Ternary alloy on the honeycomb lattice: how to share the energy among clusters

The infinite honeycomb lattice consists of the integer points (x, y) with x − y not divisible by 3, with metric R² = x² + xy + y². Each site holds an atom X, Y or Z. An X or Y has the energy −μ, and a pair of them has V, labelled by its symmetry class and species. Z has no energy.

class | R² | example | pairs per site
1 | 1 | (1,0) to (0,1) | 3/2
2 | 3 | (2,0) to (0,1) | 3

Bound the ground-state energy per site, E₀, for (V₁_XX, V₁_YY, V₁_XY, V₂_XX, V₂_YY, V₂_XY, μ_X, μ_Y) = (3, 3, 2, 1, 1, −1, 3, 7), (5, 1, 2, 1, 1, 1, 9, 8) and (5, 1, −2, 1, 2, 1, 8, 3).

With θ and P the fractions of sites and of ordered pairs that hold those species, the energy per site is E = (3/2)V₁_XX P₁_XX + (3/2)V₁_YY P₁_YY + 3V₁_XY P₁_XY + 3V₂_XX P₂_XX + 3V₂_YY P₂_YY + 6V₂_XY P₂_XY − μ_X θ_X − μ_Y θ_Y. If a cluster's energy ε averages to E over its symmetry images, then E₀ ≥ min ε. Equal shares divide each coefficient by the number of such terms in the cluster. Optimized shares, from a linear program, move weight between terms that are congruent under the lattice's symmetries. Consistent marginals also allow differences of congruent products that are not in H, which average to zero too. Every bound is checked exactly on all states. The clusters need not be nested, and a site's letter also stands for its value.

sites | cluster | terms in θ_X, θ_Y, P₁_XX, P₁_YY, P₁_XY, P₂_XX, P₂_YY, P₂_XY | states up to symmetry
4 | a (1,−1), b (1,0), c (2,0), d (0,1) | 4, 4, 3, 3, 6, 3, 3, 6 | 30
6 | a (1,0), b (2,0), c (0,1), d (2,1), e (0,2), f (1,2) | 6, 6, 6, 6, 12, 6, 6, 12 | 92
7 | a (1,0), b (2,0), c (−1,1), d (0,1), e (2,1), f (0,2), g (1,2) | 7, 7, 7, 7, 14, 8, 8, 16 | 1215

The 4-site cluster can be checked by hand. The table below lists its states up to symmetry, with their sums of the terms in θ_X, θ_Y, P₁_XX, P₁_YY, P₁_XY, P₂_XX, P₂_YY, P₂_XY, and their energies.
For (3, 3, 2, 1, 1, −1, 3, 7), equal shares for (θ_X, θ_Y, P₁_XX, P₁_YY, P₁_XY, P₂_XX, P₂_YY, P₂_XY) are (−3/4, −7/4, 3/2, 3/2, 1, 1, 1, −1), which gives ε₁ ≥ −21/4. Adding (31/36)(aˣ + cˣ + dˣ) − (31/12)bˣ + (19/36)(aʸ + cʸ + dʸ) − (19/12)bʸ + (2/9)(aʸbˣ + bˣcʸ + bˣdʸ) − (2/9)(aˣbʸ + bʸcˣ + bʸdˣ) (aˣ is 1 if a holds X, and otherwise 0), which averages to 0, gives ε₁′ ≥ −10/3.
For (5, 1, 2, 1, 1, 1, 9, 8), equal shares are (−9/4, −2, 5/2, 1/2, 1, 1, 1, 1), which gives ε₂ ≥ −4. Adding −(1/4)(aʸ + cʸ + dʸ) + (3/4)bʸ, which averages to 0, gives ε₂′ ≥ −15/4.
For (5, 1, −2, 1, 2, 1, 8, 3), equal shares are (−2, −3/4, 5/2, 1/2, −1, 1, 2, 1), which gives ε₃ ≥ −27/4. Adding −(1/2)(aˣ + cˣ + dˣ) + (3/2)bˣ − (5/4)(aʸbˣ + bˣcʸ + bˣdʸ) + (5/4)(aˣbʸ + bʸcˣ + bʸdˣ), which averages to 0, gives ε₃′ ≥ −9/2.

abcd | sums of its terms | 4ε₁ | 18ε₁′ | 4ε₂ | 4ε₂′ | 4ε₃ | 4ε₃′
ZZZZ | 0, 0, 0, 0, 0, 0, 0, 0 | 0 | 0 | 0 | 0 | 0 | 0
ZZZX | 1, 0, 0, 0, 0, 0, 0, 0 | −3 | 2 | −9 | −9 | −8 | −10
ZZZY | 0, 1, 0, 0, 0, 0, 0, 0 | −7 | −22 | −8 | −9 | −3 | −3
ZZXX | 2, 0, 0, 0, 0, 1, 0, 0 | −2 | 22 | −14 | −14 | −12 | −16
ZZXY | 1, 1, 0, 0, 0, 0, 0, 1 | −14 | −38 | −13 | −14 | −7 | −9
ZZYY | 0, 2, 0, 0, 0, 0, 1, 0 | −10 | −26 | −12 | −14 | 2 | 2
ZXZZ | 1, 0, 0, 0, 0, 0, 0, 0 | −3 | −60 | −9 | −9 | −8 | −2
ZXZX | 2, 0, 1, 0, 0, 0, 0, 0 | 0 | −31 | −8 | −8 | −6 | −2
ZXZY | 1, 1, 0, 0, 1, 0, 0, 0 | −6 | −60 | −13 | −14 | −15 | −14
ZXXX | 3, 0, 2, 0, 0, 1, 0, 0 | 7 | 16 | −3 | −3 | 0 | 2
ZXXY | 2, 1, 1, 0, 1, 0, 0, 1 | −7 | −49 | −8 | −9 | −9 | −10
ZXYY | 1, 2, 0, 0, 2, 0, 1, 0 | −5 | −42 | −13 | −15 | −14 | −18
ZYZZ | 0, 1, 0, 0, 0, 0, 0, 0 | −7 | −60 | −8 | −5 | −3 | −3
ZYZX | 1, 1, 0, 0, 1, 0, 0, 0 | −6 | −44 | −13 | −10 | −15 | −12
ZYZY | 0, 2, 0, 1, 0, 0, 0, 0 | −8 | −55 | −14 | −12 | −4 | −4
ZYXX | 2, 1, 0, 0, 2, 1, 0, 0 | −1 | −10 | −14 | −11 | −23 | −17
ZYXY | 1, 2, 0, 1, 1, 0, 0, 1 | −11 | −57 | −15 | −13 | −12 | −9
ZYYY | 0, 3, 0, 2, 0, 0, 1, 0 | −5 | −32 | −16 | −15 | 3 | 3
XZXX | 3, 0, 0, 0, 0, 3, 0, 0 | 3 | 60 | −15 | −15 | −12 | −18
XZXY | 2, 1, 0, 0, 0, 1, 0, 2 | −17 | −36 | −14 | −15 | −7 | −11
XZYY | 1, 2, 0, 0, 0, 0, 1, 2 | −21 | −60 | −13 | −15 | 2 | 0
XXXX | 4, 0, 3, 0, 0, 3, 0, 0 | 18 | 81 | 6 | 6 | 10 | 10
XXXY | 3, 1, 2, 0, 1, 1, 0, 2 | −4 | −20 | 1 | 0 | 1 | −2
XXYY | 2, 2, 1, 0, 2, 0, 1, 2 | −10 | −49 | −4 | −6 | −4 | −10
XYXX | 3, 1, 0, 0, 3, 3, 0, 0 | 8 | 42 | −11 | −8 | −27 | −18
XYXY | 2, 2, 0, 1, 2, 1, 0, 2 | −10 | −41 | −12 | −10 | −16 | −10
XYYY | 1, 3, 0, 2, 1, 0, 1, 2 | −12 | −52 | −13 | −12 | −1 | 2
YZYY | 0, 3, 0, 0, 0, 0, 3, 0 | −9 | −12 | −12 | −15 | 15 | 15
YXYY | 1, 3, 0, 0, 3, 0, 3, 0 | 0 | −6 | −9 | −12 | −5 | −14
YYYY | 0, 4, 0, 3, 0, 0, 3, 0 | 2 | 9 | −14 | −14 | 18 | 18

For (3, 3, 2, 1, 1, −1, 3, 7), take species X at (1,0); species Y at (2,1), (0,2); otherwise species Z, with periods (3,0), (0,3) (6-site √3×√3 cell). Its moments (θ_X, θ_Y, P₁_XX, P₁_YY, P₁_XY, P₂_XX, P₂_YY, P₂_XY) are (1/6, 1/3, 0, 0, 0, 0, 1/6, 1/6), so E₀ ≤ −10/3. The table gives a lowest state of each cluster under equal shares, and its lower bounds. Gaps, in brackets, are relative to the ordering energy (a uniformly random configuration’s energy minus this one’s), −5/3 + 10/3 = 5/3. Consistent marginals gain nothing over optimized shares on these clusters. An entry “same” repeats the bound to its left.

sites | lowest state | equal | optimized
4 | XZYY | −21/4 (115%) | −10/3
6 | ZXYZZY | −10/3 | same
7 | XZYZYXZ | −223/56 (39%) | −10/3

So E₀ = −10/3. On 4 sites equal shares pick XZYY, which, averaged over the cluster's symmetries, gives ⟨bʸ⟩ = 0 but ⟨aʸ⟩ = 2/3, although these are congruent.

For (5, 1, 2, 1, 1, 1, 9, 8), take species Z at (0,1), (2,1); otherwise species Y, with periods (2,2), (−2,4) (8-site 2×2 cell). Its moments are (0, 3/4, 0, 1/2, 0, 0, 1/2, 0), so E₀ ≤ −15/4. Gaps, in brackets, are relative to the ordering energy, −8/3 + 15/4 = 13/12. Consistent marginals gain nothing over optimized shares on these clusters.

sites | lowest state | equal | optimized
4 | ZYYY | −4 (23%) | −15/4
6 | ZYYYYZ | −23/6 (7.7%) | same
7 | ZYXZYYY | −229/56 (31%) | −15/4

So E₀ = −15/4.

For (5, 1, −2, 1, 2, 1, 8, 3), take species Z at (0,1); species Y at (2,0), (1,2); otherwise species X, with periods (3,0), (0,3) (6-site √3×√3 cell). Its moments are (1/2, 1/3, 0, 0, 1/3, 1/2, 1/6, 0), so E₀ ≤ −9/2. Gaps, in brackets, are relative to the ordering energy, −5/3 + 9/2 = 17/6. Consistent marginals gain nothing over optimized shares on these clusters.

sites | lowest state | equal | optimized
4 | XYXX | −27/4 (79%) | −9/2
6 | ZXXYYX | −9/2 | same
7 | XZXYXXY | −277/56 (16%) | −9/2

So E₀ = −9/2. On 4 sites equal shares pick XYXX, which gives ⟨aˣbʸ⟩ = 1 but ⟨aʸbˣ⟩ = 0.

The linear programs for the two largest clusters took 0.04 s on 6 sites and 0.7 s on 7 sites.